A Landau-level droplet of ten bosons at L = 18 with Coulomb repulsion: bounds from smaller clusters

Ten bosons in the plane are restricted to one Landau level, with orbitals of angular momentum 0, 1, 2, … and total angular momentum L = 18, which leaves 340 states. A pair of relative angular momentum m (even) has the energy V_m = (2m − 1)!!/(2m)!!, which is 1/r in the lowest level, scaled. Bound the least interaction energy E.

Bounds are rounded outwards (lower ones down, upper ones up), the certificate's constant down, and the first term of each S(x) up. Gaps come from the printed numbers.

The energy is Σ V_m n_m, where n_m ≥ 0 is the mean number of pairs with that m, so conditions on the n_m bound it from below. The m of the 45 pairs sum to 10/2 times the part of L that isn't in the centre of mass, so Σ m n_m ≤ 10·18/2 = 90, a mean m ≤ 2. The optimum, on the convex hull of V_m, is n₂ = 45, with V₂ = 3/8, so E ≥ 45·(3/8) → 16.87.

The guiding-centre structure factor at wave number √x is a mean square. Averaged over directions, that says S(x) = 5 exp(x/2) + Σ n_m L_m(x) ≥ 0, with Laguerre's L_m. With the first term rounded up, that optimum has S(1.5) ≈ 10.59 + 45·(−0.875) ≈ −28.8. Imposing it at 19 points up to x = 5 gives 23.01, at n₀ ≈ 11.66, n₂ ≈ 22.46, n₄ ≈ 10.11 and n₆ ≈ 0.775 (rounded afterwards). The rounded certificate is V_m ≥ 0.7648 − 0.101 m + 0.0795 L_m(1.2) + 0.154 L_m(1.5) for m = 0, 2, …, 18, so E ≥ 45·0.7648 − 0.101·90 − 0.0795·9.12 − 0.154·10.59 ≥ 22.97. The unrounded certificate, which isn't printed, proves the stronger 23.01.

Clusters give another bound. Let e_k(M) be the least energy of k particles with angular momentum M. Any k of the ten have the same energy per pair as the whole, and a mean internal M ≤ 18(k − 1)/9, so the lower convex hull of e_k over all M ≤ 18 bounds that energy. Only M near the mean are listed, but the hull also takes in the others, bounded by diagonalization or by the hull for k − 1.
k = 3, mean M ≤ 4: for M = 0 to 9, e₃ ≥ 3, 3, 2.0625, 1.5937, 1.5937, 1.5395, 0.9897, 0.9897, 0.9259, 0.8102. The one internal state at M = 3 has (3 V₀ + 9 V₂)/4. The hull rests on M = 3 and 6, so E ≥ (45/3)·[(2/3)·1.5937 + (1/3)·0.9897] ≥ 20.88.
k = 4, mean M ≤ 6: for M = 1 to 11, e₄ ≥ 5.9999, 4.7499, 4.1249, 3.4999, 3.4999, 2.9901, 2.8753, 2.4446, 2.4446, 2.3707, 2.3125. The hull rests on M = 4 and 8, so E ≥ (45/6)·[(1/2)·3.4999 + (1/2)·2.4446] ≥ 22.29.
k = 5, mean M ≤ 8: for M = 3 to 13, e₅ ≥ 7.6562, 6.8749, 6.0937, 6.0172, 5.738, 5.028, 4.8664, 4.5121, 4.5121, 4.048, 4.0299. The hull rests on M = 8, so E ≥ (45/10)·5.028 ≥ 22.62.
k = 6, mean M ≤ 10: for M = 5 to 15, e₆ ≥ 10.3124, 9.3749, 9.3749, 8.6885, 8.2104, 7.7166, 7.596, 7.0676, 7.0676, 6.632, 6.2516. The hull rests on M = 10, so E ≥ (45/15)·7.7166 ≥ 23.14.
k = 7, mean M ≤ 12: for M = 7 to 17, e₇ ≥ 13.3437, 13.3437, 12.7041, 11.9225, 11.4976, 10.9796, 10.8929, 10.2357, 9.9086, 9.8087, 9.428. The hull rests on M = 12, so E ≥ (45/21)·10.9796 ≥ 23.52.
k = 8, mean M ≤ 14: for M = 9 to 18, e₈ ≥ 17.9999, 17.2333, 16.4379, 15.8266, 15.4703, 14.7701, 14.5257, 13.9843, 13.729, 13.1676. The hull rests on M = 14, so E ≥ (45/28)·14.7701 ≥ 23.73.

From above, the best single configuration, in the orbitals 0⁴ 3⁶ (exponents are occupations), has n₀, n₂, …, n₁₄ ≈ 16.69, 20.81, 2.81, 4.69, 0, 0, 0, 0 and, from all its unrounded n_m, E ≤ 26.32. Diagonalization gives 13.45, 21.39, 7.13, 2.82, 0.22, 0.004, 6×10⁻⁵, 9×10⁻⁷ and E ≤ 24.10.
bound | largest matrix | E ≥ | gap/24.10 | time
pairs | 1 | 16.87 | 30% | –
pairs and S(x) | 1 | 23.01 | 4.5% | 2 ms
k = 3 | 12 | 20.88 | 13% | 7 ms
k = 4 | 27 | 22.29 | 7.5% | 8 ms
k = 5 | 57 | 22.62 | 6.1% | 9 ms
k = 6 | 110 | 23.14 | 4.0% | 10 ms
k = 7 | 201 | 23.52 | 2.4% | 20 ms
k = 8 | 288 | 23.73 | 1.5% | 30 ms

For L = 15 to 20, the best of these methods, rerun at each L, put E in [25.72, 26.17], [25.05, 25.35], [24.39, 24.89], [23.73, 24.10], [23.23, 23.95], [22.73, 23.13]. So it falls strictly on reaching L = 16, 17, 18 and 20, where the lowest state can't be a centre-of-mass excitation.